Two spinless fermions in a quartic double well, in one dimension

Two spinless fermions (ħ = m = 1) move in the continuum on the whole line, in the potential v(x) = 0.05x⁴ − 0.2x² + 0.2x. They have the softened dipolar repulsion w(r) = 2/(r² + 0.5625)^(3/2). E is the lowest level, and E′ the second level.

Bounds, including those on v, orbital energies and Onsager's cost, are rounded outwards (lower ones down, upper ones up). Tabulated gaps come from the printed numbers.

Cutting the line at ±5 with Neumann conditions can only lower E, and v ≥ 25.250 outside. With one or two particles out there, their repulsion dropped and the rest bounded as below, the energy is at least −0.059 + 25.250 = 25.191 or 2 × 25.250 = 50.500. So a lower bound for |x| < 5 holds on the whole line, up to 25.191.

Inside the cuts, orbitals 1 to 5 have energies of at least −0.059, 0.472, 1.149, 1.988, 2.938. Dropping w gives E ≥ −0.059 + 0.472 = 0.413.

Onsager: w is positive definite, so the two particles with countercharges 0.5 and 0.4 at −1.5 and 1 have energy ≥ 0, self-terms included. In place of their repulsion, v gains 0.5w(|x + 1.5|) + 0.4w(|x − 1|), at a cost of ½(2 + 0.5² + 0.4²)w(0) + 0.2w(2.5) ≤ 5.736. The new levels inside the cuts give E ≥ 1.145 + 1.650 − 5.736 = −2.941, worse than dropping w.

A preliminary trial state gives E ≤ 0.67. Bazley's inequality w ≥ P[P(w + c)⁻¹P]⁻¹P − c holds for any projection P and shift c > 0. If P keeps the orbital products with energy under the cutoff 0.67 + c, all others stay at or above 0.67, and a finite matrix gives the bound. For the orbitals (1,2) alone, ⟨w⟩ ≈ 0.964 − 0.618 ≈ 0.346 would become 1/2.025 − 0.3 ≈ 0.194 at c = 0.3. The cutoff 0.97 keeps one state and gives 0.608. The best trial state's main configurations in the first eight orbitals have these uncertified weights.
orbitals | energy | in that matrix's lowest state | in the best trial state
(1,2) | −0.059 + 0.472 = 0.413 | 1.0000 | 0.9470
(2,3) | 0.472 + 1.149 = 1.621 | left out | 0.0257
(1,3) | −0.059 + 1.149 = 1.090 | left out | 0.0206
(1,4) | −0.059 + 1.988 = 1.929 | left out | 0.0028
(3,4) | 1.149 + 1.988 = 3.137 | left out | 0.0021
(2,4) | 0.472 + 1.988 = 2.460 | left out | 0.0007
(4,5) | 1.988 + 2.938 = 4.926 | left out | 0.0003
all others | – | under 0.0005 | 0.0008

Rayleigh–Ritz with walls at ±5 gives upper bounds, and gaps are relative to w's effect, 0.257.
c | cutoff | Neumann states | lower | upper | gap | time
0.3 | 0.97 | 1 | 0.60 | 0.77 | 66% | 30 ms
1 | 1.67 | 3 | 0.654 | 0.691 | 14% | 30 ms
3 | 3.67 | 8 | 0.6675 | 0.6738 | 2.5% | 30 ms
7 | 7.67 | 23 | 0.66957 | 0.67045 | 0.34% | 40 ms
15 | 15.67 | 63 | 0.669813 | 0.669899 | 0.033% | 40 ms
30 | 30.67 | 168 | 0.6698296 | 0.6698365 | 0.0027% | 70 ms
So 0.6698296 ≤ E ≤ 0.6698365. Even without w, the enclosures of the orbital energies would leave a gap of 2.2×10⁻⁶. The trial state has ⟨w⟩ ≈ 0.194 and largest natural occupations 0.996, 0.996, 0.004, 0.004.

The same method encloses the other states.
state | bound without w (inside the cuts) | main orbitals and weight | lower | upper | minus E
second level | 1.090 | (1,3), 91% | 1.480658 | 1.480672 | [0.8108215, 0.8108424]
third level | 1.621 | (2,3), 91% | 1.988576 | 1.988593 | [1.3187395, 1.3187634]

Other repulsions give:
w | E | E′ − E
0.2/(r² + 0.5625)^(3/2) | [0.44759, 0.44761] | [0.69248, 0.69251]
0.5/(r² + 0.5625)^(3/2) | [0.49335, 0.49336] | [0.71480, 0.71483]
1/(r² + 0.5625)^(3/2) | [0.56035, 0.56036] | [0.75001, 0.75004]
3/(r² + 0.5625)^(3/2) | [0.75830, 0.75831] | [0.85949, 0.85952]